An exotic atom with two τ⁻, one K⁻ and one μ⁻ around a charge 4

Two τ⁻, one K⁻ and one μ⁻, with masses rounded to 17, 14/3 and 1, move in the continuum around a fixed point charge, with Coulomb forces alone: H = Σ (pᵢ²/(2mᵢ) − 4/rᵢ) + Σ 1/rᵢⱼ. The τ⁻ are spin-½ fermions. Bound the lowest energy E.

Final and intermediate bounds are rounded outwards (lower ones down, upper ones up). Gaps come from the printed bounds.

1. No repulsion. The 1s orbitals have exponents 68, 56/3 and 4 and energies −136, −112/3 and −8, so E ≥ −2·136 − 112/3 − 8 = −952/3 ≥ −317.34.

2. Pair projections. By Cauchy–Schwarz, 1/rᵢⱼ is at least 1/⟨rᵢⱼ⟩ times the projector on both being in 1s. For 1s exponents a and b, ⟨r⟩ = 3/(2a) + 3/(2b) − (3a² + 7ab + 3b²)/(2(a + b)³). With lengths in units of 1/4:
τ⁻τ⁻: ⟨r⟩ = 35/(16·17) ≤ 0.1287, and 4/0.1287 ≥ 31.080
τ⁻K⁻: ⟨r⟩ = 3/34 + 3/(28/3) − (3·17² + 7·17·(14/3) + 3·(14/3)²)/(2·(65/3)³) ≤ 0.3366, and 4/0.3366 ≥ 11.883
τ⁻μ⁻: ⟨r⟩ = 3/34 + 3/2 − (3·17² + 7·17 + 3·1²)/(2·18³) ≤ 1.504, and 4/1.504 ≥ 2.659
K⁻μ⁻: ⟨r⟩ = 3/(28/3) + 3/2 − (3·(14/3)² + 7·(14/3) + 3·1²)/(2·(17/3)³) ≤ 1.544, and 4/1.544 ≥ 2.590
Leaving 1s costs at least 102 for τ⁻, 28 for K⁻ and 6 for μ⁻. The projectors commute, so it's enough to list the extra energy by how many of each species stay in 1s:
(2, 1, 1): 31.080 + 2·11.883 + 2·2.659 + 2.590 = 62.754
(2, 1, 0): 6 + 31.080 + 2·11.883 = 60.846
(2, 0, 1): 28 + 31.080 + 2·2.659 = 64.398
(2, 0, 0): 28 + 6 + 31.080 = 65.08
(1, 1, 1): 102 + 11.883 + 2.659 + 2.590 = 119.132
In all other cases the excitations alone cost more than the first row. The least is at (2, 1, 0), so E ≥ −952/3 + 60.846 ≥ −256.49.

3. A trial state. The orbital e^(−ar) has ⟨p²⟩ = a² and ⟨1/r⟩ = a, and repels e^(−br) by ab(a² + 3ab + b²)/(a + b)³. Use e^(−63r) for τ⁻, e^(−10r) for K⁻ and e^(−r) for μ⁻, with opposite spins for the two τ⁻.
τ⁻: 63²/34 − 4·63 ≤ −135.26
K⁻: 10²/(28/3) − 4·10 ≤ −29.28
μ⁻: 1²/2 − 4 = −3.5
τ⁻τ⁻: ⟨1/r⟩ = 5·63/8 = 39.375
τ⁻K⁻: ⟨1/r⟩ = 63·10·(63² + 3·63·10 + 10²)/73³ ≤ 9.651
τ⁻μ⁻: ⟨1/r⟩ = 63·(63² + 3·63 + 1²)/64³ ≤ 1.000
K⁻μ⁻: ⟨1/r⟩ = 10·(10² + 3·10 + 1²)/11³ ≤ 0.985
E ≤ −2·135.26 − 29.28 − 3.5 + 39.375 + 2·9.651 + 2 + 0.985 ≤ −241.63.

Result: −256.49 ≤ E ≤ −241.63. The gap is 19.6% of the trial energy's rise above step 1, 75.71. The trial orbitals correspond to charges of about 3.71 for τ⁻, 2.14 for K⁻ and 1.00 for μ⁻. Step 2 is limited by the escape of one μ⁻ from 1s, which saves 1.908 against (2, 1, 1).

Second case. Two τ⁻, one K⁻ and one μ⁻, with masses rounded to 17, 14/3 and 1, move in the continuum around a fixed point charge, with Coulomb forces alone: H = Σ (pᵢ²/(2mᵢ) − 5/rᵢ) + Σ 1/rᵢⱼ.

1. No repulsion. The 1s orbitals have exponents 85, 70/3 and 5 and energies −425/2, −175/3 and −25/2, so E ≥ −2·(425/2) − 175/3 − 25/2 = −2975/6 ≥ −495.9.

2. Pair projections. With lengths in units of 1/5:
τ⁻τ⁻: ⟨r⟩ = 35/(16·17) ≤ 0.1287, and 5/0.1287 ≥ 38.85
τ⁻K⁻: ⟨r⟩ = 3/34 + 3/(28/3) − (3·17² + 7·17·(14/3) + 3·(14/3)²)/(2·(65/3)³) ≤ 0.3366, and 5/0.3366 ≥ 14.85
τ⁻μ⁻: ⟨r⟩ = 3/34 + 3/2 − (3·17² + 7·17 + 3·1²)/(2·18³) ≤ 1.504, and 5/1.504 ≥ 3.32
K⁻μ⁻: ⟨r⟩ = 3/(28/3) + 3/2 − (3·(14/3)² + 7·(14/3) + 3·1²)/(2·(17/3)³) ≤ 1.544, and 5/1.544 ≥ 3.23
Leaving 1s costs at least 159.3 for τ⁻, 43.7 for K⁻ and 9.3 for μ⁻.
(2, 1, 1): 38.85 + 2·14.85 + 2·3.32 + 3.23 = 78.42
(2, 1, 0): 9.3 + 38.85 + 2·14.85 = 77.85
(2, 0, 1): 43.7 + 38.85 + 2·3.32 = 89.19
(2, 0, 0): 43.7 + 9.3 + 38.85 = 91.85
(1, 1, 1): 159.3 + 14.85 + 3.32 + 3.23 = 180.7
In all other cases the excitations alone cost more than the first row. The least is at (2, 1, 0), so E ≥ −2975/6 + 77.85 = −25079/60 ≥ −418.0.

3. A trial state. Use e^(−80r) for τ⁻, e^(−15r) for K⁻ and e^(−2r) for μ⁻, with opposite spins for the two τ⁻.
τ⁻: 80²/34 − 5·80 ≤ −211.7
K⁻: 15²/(28/3) − 5·15 ≤ −50.8
μ⁻: 2²/2 − 5·2 = −8
τ⁻τ⁻: ⟨1/r⟩ = 5·80/8 = 50
τ⁻K⁻: ⟨1/r⟩ = 80·15·(80² + 3·80·15 + 15²)/95³ ≤ 14.32
τ⁻μ⁻: ⟨1/r⟩ = 80·2·(80² + 3·80·2 + 2²)/82³ ≤ 2.00
K⁻μ⁻: ⟨1/r⟩ = 15·2·(15² + 3·15·2 + 2²)/17³ ≤ 1.95
E ≤ −2·211.7 − 50.8 − 8 + 50 + 2·14.32 + 2·2.00 + 1.95 ≤ −397.6.

Result: −418.0 ≤ E ≤ −397.6. The gap is 20.8% of the trial energy's rise above step 1, 98.3. The trial orbitals correspond to charges of about 4.71 for τ⁻, 3.21 for K⁻ and 2.00 for μ⁻. Step 2 is limited by the escape of one μ⁻ from 1s, which saves 0.57 against (2, 1, 1).

Third case. Two τ⁻, one K⁻ and one μ⁻, with masses rounded to 17, 14/3 and 1, move in the continuum around a fixed point charge, with Coulomb forces alone: H = Σ (pᵢ²/(2mᵢ) − 10/rᵢ) + Σ 1/rᵢⱼ.

1. No repulsion. The 1s orbitals have exponents 170, 140/3 and 10 and energies −850, −700/3 and −50, so E ≥ −2·850 − 700/3 − 50 = −5950/3 ≥ −1983.4.

2. Pair projections. With lengths in units of 1/10:
τ⁻τ⁻: ⟨r⟩ = 35/(16·17) ≤ 0.1287, and 10/0.1287 ≥ 77.70
τ⁻K⁻: ⟨r⟩ = 3/34 + 3/(28/3) − (3·17² + 7·17·(14/3) + 3·(14/3)²)/(2·(65/3)³) ≤ 0.3366, and 10/0.3366 ≥ 29.70
τ⁻μ⁻: ⟨r⟩ = 3/34 + 3/2 − (3·17² + 7·17 + 3·1²)/(2·18³) ≤ 1.504, and 10/1.504 ≥ 6.64
K⁻μ⁻: ⟨r⟩ = 3/(28/3) + 3/2 − (3·(14/3)² + 7·(14/3) + 3·1²)/(2·(17/3)³) ≤ 1.544, and 10/1.544 ≥ 6.47
Leaving 1s costs at least 637.5 for τ⁻, 175 for K⁻ and 37.5 for μ⁻.
(2, 1, 1): 77.70 + 2·29.70 + 2·6.64 + 6.47 = 156.85
(2, 1, 0): 37.5 + 77.70 + 2·29.70 = 174.6
(2, 0, 1): 175 + 77.70 + 2·6.64 = 265.98
(1, 1, 1): 637.5 + 29.70 + 6.64 + 6.47 = 680.31
In all other cases the excitations alone cost more than the first row. The least is at (2, 1, 1), so E ≥ −5950/3 + 156.85 = −109589/60 ≥ −1826.5.

3. A trial state. Use e^(−164r) for τ⁻, e^(−40r) for K⁻ and e^(−7r) for μ⁻, with opposite spins for the two τ⁻.
τ⁻: 164²/34 − 10·164 ≤ −848.9
K⁻: 40²/(28/3) − 10·40 ≤ −228.5
μ⁻: 7²/2 − 10·7 = −45.5
τ⁻τ⁻: ⟨1/r⟩ = 5·164/8 = 102.5
τ⁻K⁻: ⟨1/r⟩ = 164·40·(164² + 3·164·40 + 40²)/204³ ≤ 37.23
τ⁻μ⁻: ⟨1/r⟩ = 164·7·(164² + 3·164·7 + 7²)/171³ ≤ 6.98
K⁻μ⁻: ⟨1/r⟩ = 40·7·(40² + 3·40·7 + 7²)/47³ ≤ 6.72
E ≤ −2·848.9 − 228.5 − 45.5 + 102.5 + 2·37.23 + 2·6.98 + 6.72 ≤ −1774.1.

Result: −1826.5 ≤ E ≤ −1774.1. The gap is 25.0% of the trial energy's rise above step 1, 209.3. The trial orbitals correspond to charges of about 9.65 for τ⁻, 8.57 for K⁻ and 7.00 for μ⁻.